Traces of powers of H for six Pauli strings on four qubits

Each site has a spin ½ with Pauli matrices X, Y, Z, and a string is a product of these. From symmetries and four moments of the spectrum, bound the lowest eigenvalue E₀ of
  (a) H = X₁ + Y₁Z₃ − X₃X₄ − Z₁Y₂X₃ + Z₁Z₂Z₄ + Z₁X₃Z₄
  (b) H = 2X₁ + 2Y₁Z₃ + 2X₃X₄ − 3Z₁Y₂X₃ + Z₁Z₂Z₄ + 2Z₁X₃Z₄

Bounds are rounded outwards (lower ones down, upper ones up). Percentages come from the rounded numbers as printed.

(a) Let τ be the trace divided by 16, which picks out the constant term. Then τ(H) = 0 and τ(H²) = 1 + 1 + 1 + 1 + 1 + 1 = 6. The commuting pairs give
  2(X₁)(−X₃X₄) = −2X₁X₃X₄
  2(Y₁Z₃)(−Z₁Y₂X₃) = 2X₁Y₂Y₃
  2(Y₁Z₃)(Z₁X₃Z₄) = −2X₁Y₃Z₄
  2(−X₃X₄)(−Z₁Y₂X₃) = 2Z₁Y₂X₄
  2(−Z₁Y₂X₃)(Z₁X₃Z₄) = −2Y₂Z₄
  2(Z₁Z₂Z₄)(Z₁X₃Z₄) = 2Z₂X₃
so H² = 6 − 2X₁X₃X₄ + 2X₁Y₂Y₃ − 2X₁Y₃Z₄ + 2Z₁Y₂X₄ − 2Y₂Z₄ + 2Z₂X₃. Pairing equal strings, τ(H³) = 0 and τ(H⁴) = 6² + 2² + 2² + 2² + 2² + 2² + 2² = 60.

By Samuelson's inequality, a value taken by a fraction w of a list is within √(variance·(1/w − 1)) of its mean. With w = 1/16, E₀ ≥ −√(6·15) = −3√10 ≥ −9.4869. But X₂Z₃Y₄ and X₁Z₂X₃X₄ commute with H and anticommute with each other, so every level is at least double. Then w = 1/8 and E₀ ≥ −√42 ≥ −6.4808.

The string Z₁Y₂Z₃ anticommutes with every term, so −E₀ is a level of equal multiplicity, and E₀² fills at least 1/4 of the spectrum of H². For H², the variance is τ(H⁴) − τ(H²)². Here the mean is 6 and the variance is 60 − 36 = 24. So E₀² ≤ 6 + √(24·3) = 6 + 6√2, and E₀ ≥ −3.806.

The best mixed state proportional to (H − b)² has as its energy the lower root of τ(H²)x² − τ(H³)x − τ(H²)². From 6x² − 36 = 0, E₀ ≤ −√6 ≤ −2.4494. To do better, start from the uniform mixture with Z₁Y₂X₃ = 1, Y₁Z₃ = Z₁X₃Z₄ = −1. With c = cos θ and s = sin θ, U = exp(iθG/2) has U†PU = cP + i·sPG if P anticommutes with G. Apply U in turn for
  G = Z₁Y₄, c₁ = 15/17, s₁ = 8/17
  G = X₂X₃Z₄, c₂ = 12/13, s₂ = 5/13
  G = Y₁Y₂X₃, c₃ = 12/13, s₃ = 5/13
Only products of the fixed strings have nonzero means in the starting state, so ⟨X₁⟩ = −c₂s₃ = −60/169, ⟨Y₁Z₃⟩ = −c₁c₂c₃ = −2160/2873, ⟨X₃X₄⟩ = s₁c₂ = 96/221, ⟨Z₁Y₂X₃⟩ = c₂c₃ = 144/169, ⟨Z₁Z₂Z₄⟩ = −s₂ = −5/13, ⟨Z₁X₃Z₄⟩ = −c₁c₃ = −180/221. This gives ⟨H⟩ = −60/169 − 2160/2873 − 96/221 − 144/169 − 5/13 − 180/221 ≤ −3.5924.

Hence −3.806 ≤ E₀ ≤ −3.5924, a gap of 5.9% of the trial energy's depth below the spectrum's mean (at 0). Numerically (uncertified) E₀ ≈ −3.6566, so the lower bound has 70% of the slack.

(b) Here τ(H²) = 4 + 4 + 4 + 9 + 1 + 4 = 26. The commuting pairs give
  2(2X₁)(2X₃X₄) = 8X₁X₃X₄
  2(2Y₁Z₃)(−3Z₁Y₂X₃) = 12X₁Y₂Y₃
  2(2Y₁Z₃)(2Z₁X₃Z₄) = −8X₁Y₃Z₄
  2(2X₃X₄)(−3Z₁Y₂X₃) = −12Z₁Y₂X₄
  2(−3Z₁Y₂X₃)(2Z₁X₃Z₄) = −12Y₂Z₄
  2(Z₁Z₂Z₄)(2Z₁X₃Z₄) = 4Z₂X₃
so H² = 26 + 8X₁X₃X₄ + 12X₁Y₂Y₃ − 8X₁Y₃Z₄ − 12Z₁Y₂X₄ − 12Y₂Z₄ + 4Z₂X₃. Pairing equal strings, τ(H³) = 0 and τ(H⁴) = 26² + 8² + 12² + 8² + 12² + 12² + 4² = 1252.

With w = 1/16, E₀ ≥ −√(26·15) = −√390 ≥ −19.7485. Again every level is at least double. Then w = 1/8 and E₀ ≥ −√182 ≥ −13.4908.

The string Z₁Y₂Z₃ anticommutes with every term, so E₀² fills at least 1/4 of the spectrum of H². Here the mean is 26 and the variance is 1252 − 676 = 576. So E₀² ≤ 26 + √(576·3) = 26 + 24√3, and E₀ ≥ −8.2201.

From 26x² − 676 = 0, E₀ ≤ −√26 ≤ −5.0990. To do better, start from the uniform mixture with Z₁Y₂X₃ = 1, Y₁Z₃ = Z₁X₃Z₄ = −1. Apply U in turn for
  G = Z₁Y₄, c₁ = 15/17, s₁ = −8/17
  G = Y₁Y₂X₃, c₂ = 24/25, s₂ = 7/25
  G = X₂X₃Z₄, c₃ = 40/41, s₃ = 9/41
Then ⟨X₁⟩ = −s₂ = −7/25, ⟨Y₁Z₃⟩ = −c₁c₂c₃ = −576/697, ⟨X₃X₄⟩ = s₁c₃ = −320/697, ⟨Z₁Y₂X₃⟩ = c₂c₃ = 192/205, ⟨Z₁Z₂Z₄⟩ = −c₂s₃ = −216/1025, ⟨Z₁X₃Z₄⟩ = −c₁c₂ = −72/85. This gives ⟨H⟩ = 2·(−7/25) + 2·(−576/697) + 2·(−320/697) − 3·(192/205) − 216/1025 + 2·(−72/85) ≤ −7.8456.

Hence −8.2201 ≤ E₀ ≤ −7.8456, a gap of 4.8% of the trial energy's depth below the spectrum's mean (at 0). Numerically E₀ ≈ −7.8979, so the lower bound has 86% of the slack.